Local energies for the spin-1 XXZ model on a strip of four triangles

The bonds ⟨ij⟩ are 1–2, 1–3, 2–3, 2–4, 3–4, 3–5, 4–5, 4–6, 5–6. H = Σ J [Δ SᵢᶻSⱼᶻ − SᵢˣSⱼˣ − SᵢʸSⱼʸ], in the sector whose total Sᶻ is N below its maximum. Enclose the lowest eigenvalue E₀ for
  (a) N = 2; J = 2; Δ = 1/2
  (b) N = 2; J = 6 on 1–3, 2–3, 4–5, 4–6 and 2 elsewhere; Δ = 1

Bounds are rounded outwards (lower ones down, upper ones up). Percentages come from the rounded numbers as printed.

(a) Label each site by its number m of steps down from Sᶻ = 1, and write each coefficient as ψ times the root of the product of the binomial coefficients C(2, m). No off-diagonal element is positive, so by Perron–Frobenius some ground state is nonnegative and has every symmetry. Up to the site permutation (1 6)(2 5)(3 4), the amplitudes (with their weights) are ψ₁ on 200000 (2), ψ₂ on 110000 (8), ψ₃ on 101000 (8), ψ₄ on 100100 (8), ψ₅ on 100010 (8), ψ₆ on 100001 (4), ψ₇ on 020000 (2), ψ₈ on 011000 (8), ψ₉ on 010100 (8), ψ₁₀ on 010010 (4), ψ₁₁ on 002000 (2), ψ₁₂ on 001100 (4). The weight w counts the configurations that share an amplitude, times that product. H is symmetric for the squared norm Σ wψ², and ⟨H⟩ = Σ wψ(Hψ)/Σ wψ². On the amplitudes, H acts as
  (Hψ)₁ = 5ψ₁ − 4ψ₂ − 4ψ₃
  (Hψ)₂ = −ψ₁ + 5ψ₂ − 2ψ₃ − 2ψ₄ − ψ₇ − 2ψ₈
  (Hψ)₃ = −ψ₁ − 2ψ₂ + 4ψ₃ − 2ψ₄ − 2ψ₅ − 2ψ₈ − ψ₁₁
  (Hψ)₄ = −2ψ₂ − 2ψ₃ + 3ψ₄ − 2ψ₅ − 2ψ₆ − 2ψ₉ − 2ψ₁₂
  (Hψ)₅ = −2ψ₃ − 2ψ₄ + 4ψ₅ − 2ψ₆ − 2ψ₉ − 2ψ₁₀
  (Hψ)₆ = −4ψ₄ − 4ψ₅ + 5ψ₆
  (Hψ)₇ = −4ψ₂ + 3ψ₇ − 4ψ₈ − 4ψ₉
  (Hψ)₈ = −2ψ₂ − 2ψ₃ − ψ₇ + 3ψ₈ − 2ψ₉ − 2ψ₁₀ − ψ₁₁ − 2ψ₁₂
  (Hψ)₉ = −2ψ₄ − 2ψ₅ − ψ₇ − 2ψ₈ + 3ψ₉ − 2ψ₁₀ − ψ₁₁ − 2ψ₁₂
  (Hψ)₁₀ = −4ψ₅ − 4ψ₈ − 4ψ₉ + 3ψ₁₀
  (Hψ)₁₁ = −4ψ₃ − 4ψ₈ − 4ψ₉ + ψ₁₁ − 4ψ₁₂
  (Hψ)₁₂ = −4ψ₄ − 4ψ₈ − 4ψ₉ − 2ψ₁₁ + 2ψ₁₂
The row sums are −3, −3, −6, −9, −6, −3, −9, −9, −9, −9, −15, −12, so E₀ ≥ −15 (Gershgorin).

For any positive ψ, the lowest level is a weighted average of the entry-by-entry ratios Hψ/ψ, as the overlap of ψ with that nonnegative ground state shows. So the least ratio is a lower bound (Barta), while ⟨H⟩ is an upper bound. ψ = (2, 2, 2, 3, 2, 2, 3, 3, 3, 3, 5, 4) gives Hψ = (−6, −11, −19, −21, −18, −10, −23, −27, −29, −23, −43, −38), with ratios of about −3, −5.5, −9.5, −7, −9, −5, −7.67, −9, −9.67, −7.67, −8.6, −9.5. The least gives E₀ ≥ −29/3 ≥ −9.6667, and ⟨H⟩ = (−24 − 176 − 304 − 504 − 288 − 80 − 138 − 648 − 696 − 276 − 430 − 608)/(8 + 32 + 32 + 72 + 32 + 16 + 18 + 72 + 72 + 36 + 50 + 64) = −149/18 ≤ −8.2777.

ψ = (4, 5, 7, 9, 7, 5, 10, 11, 12, 11, 19, 16) gives Hψ = (−28, −43, −59, −77, −60, −39, −82, −98, −101, −87, −165, −134), with ratios of about −7, −8.6, −8.43, −8.56, −8.57, −7.8, −8.2, −8.91, −8.42, −7.91, −8.68, −8.375. The least gives E₀ ≥ −98/11 ≥ −8.9091, and ⟨H⟩ = (−224 − 1720 − 3304 − 5544 − 3360 − 780 − 1640 − 8624 − 9696 − 3828 − 6270 − 8576)/(32 + 200 + 392 + 648 + 392 + 100 + 200 + 968 + 1152 + 484 + 722 + 1024) ≤ −8.4836.

Hence −8.9091 ≤ E₀ ≤ −8.4836, a gap of 4.5% of the trial energy's depth below the best unsymmetrized configuration (at 1). Numerically (uncertified) E₀ ≈ −8.4899, so the lower bound has 99% of the slack.

(b) Now
  (Hψ)₁ = 18ψ₁ − 4ψ₂ − 12ψ₃
  (Hψ)₂ = −ψ₁ + 18ψ₂ − 6ψ₃ − 2ψ₄ − ψ₇ − 6ψ₈
  (Hψ)₃ = −3ψ₁ − 6ψ₂ + 16ψ₃ − 2ψ₄ − 2ψ₅ − 2ψ₈ − 3ψ₁₁
  (Hψ)₄ = −2ψ₂ − 2ψ₃ + 10ψ₄ − 6ψ₅ − 6ψ₆ − 2ψ₉ − 6ψ₁₂
  (Hψ)₅ = −2ψ₃ − 6ψ₄ + 16ψ₅ − 2ψ₆ − 6ψ₉ − 2ψ₁₀
  (Hψ)₆ = −12ψ₄ − 4ψ₅ + 18ψ₆
  (Hψ)₇ = −4ψ₂ + 14ψ₇ − 12ψ₈ − 4ψ₉
  (Hψ)₈ = −6ψ₂ − 2ψ₃ − 3ψ₇ + 14ψ₈ − 2ψ₉ − 2ψ₁₀ − 3ψ₁₁ − 2ψ₁₂
  (Hψ)₉ = −2ψ₄ − 6ψ₅ − ψ₇ − 2ψ₈ + 10ψ₉ − 6ψ₁₀ − ψ₁₁ − 6ψ₁₂
  (Hψ)₁₀ = −4ψ₅ − 4ψ₈ − 12ψ₉ + 14ψ₁₀
  (Hψ)₁₁ = −12ψ₃ − 12ψ₈ − 4ψ₉ + 2ψ₁₁ − 4ψ₁₂
  (Hψ)₁₂ = −12ψ₄ − 4ψ₈ − 12ψ₉ − 2ψ₁₁ + 4ψ₁₂
The row sums are 2, 2, −2, −14, −2, 2, −6, −6, −14, −6, −30, −26, so E₀ ≥ −30.

ψ = (1, 2, 2, 3, 2, 2, 2, 2, 3, 2, 5, 5) gives Hψ = (−14, 3, −12, −38, −16, −8, −16, −29, −41, −24, −70, −70), with ratios of about −14, 1.5, −6, −12.67, −8, −4, −8, −14.5, −13.67, −12, −14, −14. The least gives E₀ ≥ −29/2 = −14.5, and ⟨H⟩ = (−28 + 48 − 192 − 912 − 256 − 64 − 64 − 464 − 984 − 192 − 700 − 1400)/(2 + 32 + 32 + 72 + 32 + 16 + 8 + 32 + 72 + 16 + 50 + 100) = −651/58 ≤ −11.2241.

ψ = (3, 4, 5, 10, 6, 5, 6, 7, 11, 7, 18, 19) gives Hψ = (−22, −29, −53, −120, −64, −54, −60, −82, −140, −86, −228, −240), with ratios of about −7.33, −7.25, −10.6, −12, −10.67, −10.8, −10, −11.71, −12.73, −12.29, −12.67, −12.63. The least gives E₀ ≥ −140/11 ≥ −12.7273, and ⟨H⟩ = (−132 − 928 − 2120 − 9600 − 3072 − 1080 − 720 − 4592 − 12320 − 2408 − 8208 − 18240)/(18 + 128 + 200 + 800 + 288 + 100 + 72 + 392 + 968 + 196 + 648 + 1444) ≤ −12.0708.

Hence −12.7273 ≤ E₀ ≤ −12.0708, a gap of 4.7% of the trial energy's depth below the best unsymmetrized configuration (at 2). Numerically E₀ ≈ −12.1294, so the lower bound has 91% of the slack.